Four strictly correlated electrons in a Gaussian cloud with a dome-shaped core

In continuous three-dimensional space, four electrons have a density ρ that is the sum of a part ∝ (1 − r²/4) for r < 2, holding 1, and a part ∝ exp(−r²/9), holding 3. Pairs at distance d repel with w = 1/d. V is the least mean repulsion of any plan, a joint distribution of the 4 positions with density ρ.

Bounds on V are rounded outwards (lower ones down, upper ones up), and percentages come from the printed numbers.

A first bound uses only ∫r²ρ = 1·(12/7) + 3·13.5 = 591/14. As Σ_{i<j} d² = 4Σ|r_i|² − |Σr_i|², the mean d² of the 6 pairs is at most (2/3)·(591/14) ≈ 28.1, and since w is falling and convex in d², V is at least 6 times w at that d²: V ≥ 1.13.

Upper bounds. The mean number N(r) within r is 1, 2, … at r = 1.54, 2.66, 3.91. Cut ρ into 1600 thin shells of equal weight, deal them into 400 equally likely configurations, optimize each one's angles and rotate it at random. Placing electrons at N(r) = t, 1 + t, 2 + t, … for 0 < t < 1 gives V ≤ 1.38690, the zigzag t, 2 − t, 2 + t, 4 − t gives 1.35954, and annealing the deal gives 1.35816 (2 s).

Lower bounds. Suppose w ≥ g = u(r) + u(r′) + Σ_{l≤L} K_l(r, r′) P_l(cos θ) at all radii and mutual angles θ, where each kernel K_l is positive semidefinite. Summed over all pairs and self-pairs, its term is a sum of squared multipole moments, which average at least those of ρ (zero for l > 0). So V ≥ 3∫ρu + ½∬ρρK₀ − ½Σ∫ρK_l(r, r). A semidefinite program finds g in 18 radial splines, and interval arithmetic checks it everywhere, lowering it slightly where needed. Gaps to the best plan are relative to its repulsion:
L | unknowns | V ≥ | gap | time | g at r = r′ = 2.7
0 | 171 | 1.17195 | 14% | 5 s | 0.185
1 | 342 | 1.35750 | 0.049% | 6 s | 0.255 + 0.086 cos θ
2 | 513 | no gain | 0.049% | 5 s | 0.255 + 0.086 cos θ
3 | 684 | no gain | 0.049% | 7 s | 0.255 + 0.085 cos θ
Terms of g under 0.0005 in size are left out.

So 1.35750 ≤ V ≤ 1.35816. What follows is uncertified.

The bound's derivative approximates the Kantorovich potential v = δV/δρ; a trap −v would balance the repulsion. The last three columns are averages over the best plan, for an electron at r and for the count within r:
r | N(r) | ρ | v − v(5.7) | r² × outward force | distance to nearest neighbour | count's variance
0.82 | 0.20 | 0.081 | 0.622 | 0.08 | 3.1 | 0.16
1.2 | 0.55 | 0.065 | 0.569 | 0.22 | 2.9 | 0.25
1.5 | 0.94 | 0.048 | 0.521 | 0.37 | 2.8 | 0.12
1.9 | 1.44 | 0.021 | 0.452 | 0.61 | 3.1 | 0.25
2.4 | 1.80 | 0.011 | 0.371 | 0.93 | 3.2 | 0.34
2.9 | 2.20 | 0.0078 | 0.294 | 1.23 | 3.4 | 0.41
3.4 | 2.61 | 0.0055 | 0.225 | 1.50 | 3.5 | 0.30
3.9 | 2.99 | 0.0037 | 0.164 | 1.74 | 4.1 | 0.23
4.6 | 3.42 | 0.0019 | 0.0912 | 2.01 | 4.7 | 0.24
5.7 | 3.80 | 0.00054 | 0 | 2.33 | 5.6 | 0.16

How closely the rounded series for g follow w at r = r′ = 2.7:
θ | w | L = 1 | L = 2
15° | 1.419 | 0.338 | 0.338
30° | 0.716 | 0.329 | 0.329
45° | 0.484 | 0.316 | 0.316
60° | 0.370 | 0.298 | 0.298
75° | 0.304 | 0.277 | 0.277
90° | 0.262 | 0.255 | 0.255
105° | 0.233 | 0.233 | 0.233
120° | 0.214 | 0.212 | 0.212
150° | 0.192 | 0.181 | 0.181
180° | 0.185 | 0.169 | 0.169

Each program's dual is a relaxed pair distribution. In any plan 4 + 2⟨Σ_{i<j} P_l(cos θ)⟩ is a mean square, but these distributions need to keep it nonnegative only for l ≤ L:
l | L = 1 | L = 2 | plan
1 | 0.2 | 0.2 | 0.2
2 | 1.1 | 1.1 | 1.0
3 | 7 | 7 | 7
4 | 4 | 4 | 4
5 | 2.5 | 2.5 | 2.9
6 | 5 | 5 | 4

Some of the plan's configurations, as radii and angles from the outermost, with their repulsion before rounding:
3.9 at 0°, 3.2 at 116°, 3.0 at 115°, 0.65 at 87°: repulsion 1.38
4.2 at 0°, 3.8 at 124°, 2.1 at 106°, 0.95 at 88°: repulsion 1.37
4.6 at 0°, 3.6 at 126°, 1.8 at 100°, 1.2 at 87°: repulsion 1.37
4.6 at 0°, 3.8 at 129°, 1.6 at 97°, 1.3 at 91°: repulsion 1.36
5.4 at 0°, 3.2 at 126°, 1.5 at 91°, 1.5 at 89°: repulsion 1.36